Ranking 4 shapes of H₆⁵⁺

Shape I: Sites 1–6 are fixed at (0,0,1), (1,1,0), (2,2,1), (3,3,0), (4,4,1) and (5,5,0), in units of 1.8/√3.
Shape II: Sites 1–6 are fixed at (0,0,3), (0,2,1), (1,1,2), (1,3,0), (2,2,3) and (3,3,2), in units of 1.8/√3.
Shape III: Sites 1–6 are fixed at (0,2,1), (1,1,2), (2,0,1), (3,1,0), (4,2,1) and (5,3,0), in units of 1.8/√3.
Shape IV: Sites 1–6 are fixed at (0,1,2), (1,0,1), (2,1,0), (2,3,2), (3,2,1) and (4,3,0), in units of 1.8/√3.
Each site holds a proton. An electron in ℝ³ has H = −½Δ − Σ Zᵢ/rᵢ in atomic units, Zᵢ being the 6 charges and rᵢ its distances to them. How do I, II, III and IV rank by the ground energy E, and by E + U with the nuclear repulsion U?

Bounds are rounded outwards (lower ones down, upper ones up). Differences and the percentage come from the printed bounds.

First, each one's point group, its repulsion, and the upper bound from an atomic orbital exp(−Zᵢrᵢ) on the best site:
I (C₂h): U = 5/1.8 + 4/√8.64 + 3/√20.52 + 2/√34.56 + 1/√55.08 is in [5.275820, 5.275821]. Site 3 feels the potential 2/1.8 + 2/2.94 + 1/4.53 ≈ 2.01, and gives E ≤ −2.41.
II (Cs): U = 5/1.8 + 6/√8.64 + 2/√11.88 + 2/√20.52 is in [5.840788, 5.840789]. Site 3 feels the potential 3/1.8 + 2/2.94 ≈ 2.35, and gives E ≤ −2.71.
III (C₁): U = 5/1.8 + 4/√8.64 + 2/√11.88 + 1/√17.28 + 1/√20.52 + 1/√25.92 + 1/5.4 is in [5.561786, 5.561787]. Site 4 feels the potential 2/1.8 + 2/2.94 + 1/3.45 ≈ 2.08, and gives E ≤ −2.48.
IV (C₁): U = 5/1.8 + 6/√8.64 + 2/√11.88 + 1/√20.52 + 1/√25.92 is in [5.816452, 5.816453]. Site 5 feels the potential 3/1.8 + 1/2.94 + 1/3.45 ≈ 2.30, and gives E ≤ −2.66.

By Lieb's monotonicity theorem, E can't fall if none of the 15 distances shrinks.
E(III) ≤ E(I): going from one to the other stretches R₁₄ from 3.45 to 4.53, R₁₅ from 4.16 to 5.88, R₁₆ from 5.4 to 7.42, R₂₅ from 3.45 to 4.53 and R₂₆ from 5.09 to 5.88.

Write E = −k²/2. Relative to −½Δ + k²/2, each k/rᵢ has the eigenvalue 1/n on the nth shell of Sturmians (hydrogen orbitals with exponent k) about its site. Raising these to 1/(N+1) past shell N can only strengthen the attraction, and dropping them only weaken it, so finite matrices enclose E (Birman–Schwinger). The table has these enclosures, and how many of the 6 pairs they order.
N | I | II | III | IV | by E | by E+U | time
2 | [−3.76, −1.61] | [−3.78, −1.79] | [−3.76, −1.70] | [−3.78, −1.78] | 0 | 0 | 60 ms
4 | [−2.82, −2.26] | [−2.99, −2.67] | [−2.88, −2.45] | [−2.97, −2.63] | 0 | 0 | 0.1 s
6 | [−2.69, −2.54] | [−2.935, −2.887] | [−2.788, −2.703] | [−2.907, −2.851] | 5 | 5 | 0.3 s
8 | [−2.665, −2.620] | [−2.926, −2.906] | [−2.774, −2.746] | [−2.896, −2.875] | 6 | 5 | 2.0 s

N = 8 leaves open II/IV in E + U. The ground state is invariant under its point group, and the same shells give a floor ρ under the second invariant level. So an invariant Gaussian trial function with variance σ² has Temple's E ≥ ⟨H⟩ − σ²/(ρ − ⟨H⟩).
II: 390 functions (11 s) give E ≤ ⟨H⟩ ≤ −2.9187399 and σ² ≤ 5.23×10⁻⁵; with ρ = −2.38, E(II) ≥ −2.9187399 − 5.23×10⁻⁵/0.5387399 ≥ −2.918837.
IV: 678 functions (17 s) give E ≤ ⟨H⟩ ≤ −2.888611 and σ² ≤ 5.78×10⁻⁵; with ρ = −2.51, E(IV) ≥ −2.888611 − 5.78×10⁻⁵/0.378611 ≥ −2.88877.

With the best bounds above, the differences in E are IV − II in [0.02996, 0.03023], III − IV in [0.114, 0.143] and I − III in [0.081, 0.154]. So II < IV < III < I. The widest enclosure is 18% of the least difference between II and I, 0.2537399. The differences in E + U are III − I in [0.131, 0.205], II − III in [0.106, 0.135] and IV − II in [0.00563, 0.00590]. So I < III < II < IV. II beats IV although its nuclei repel more.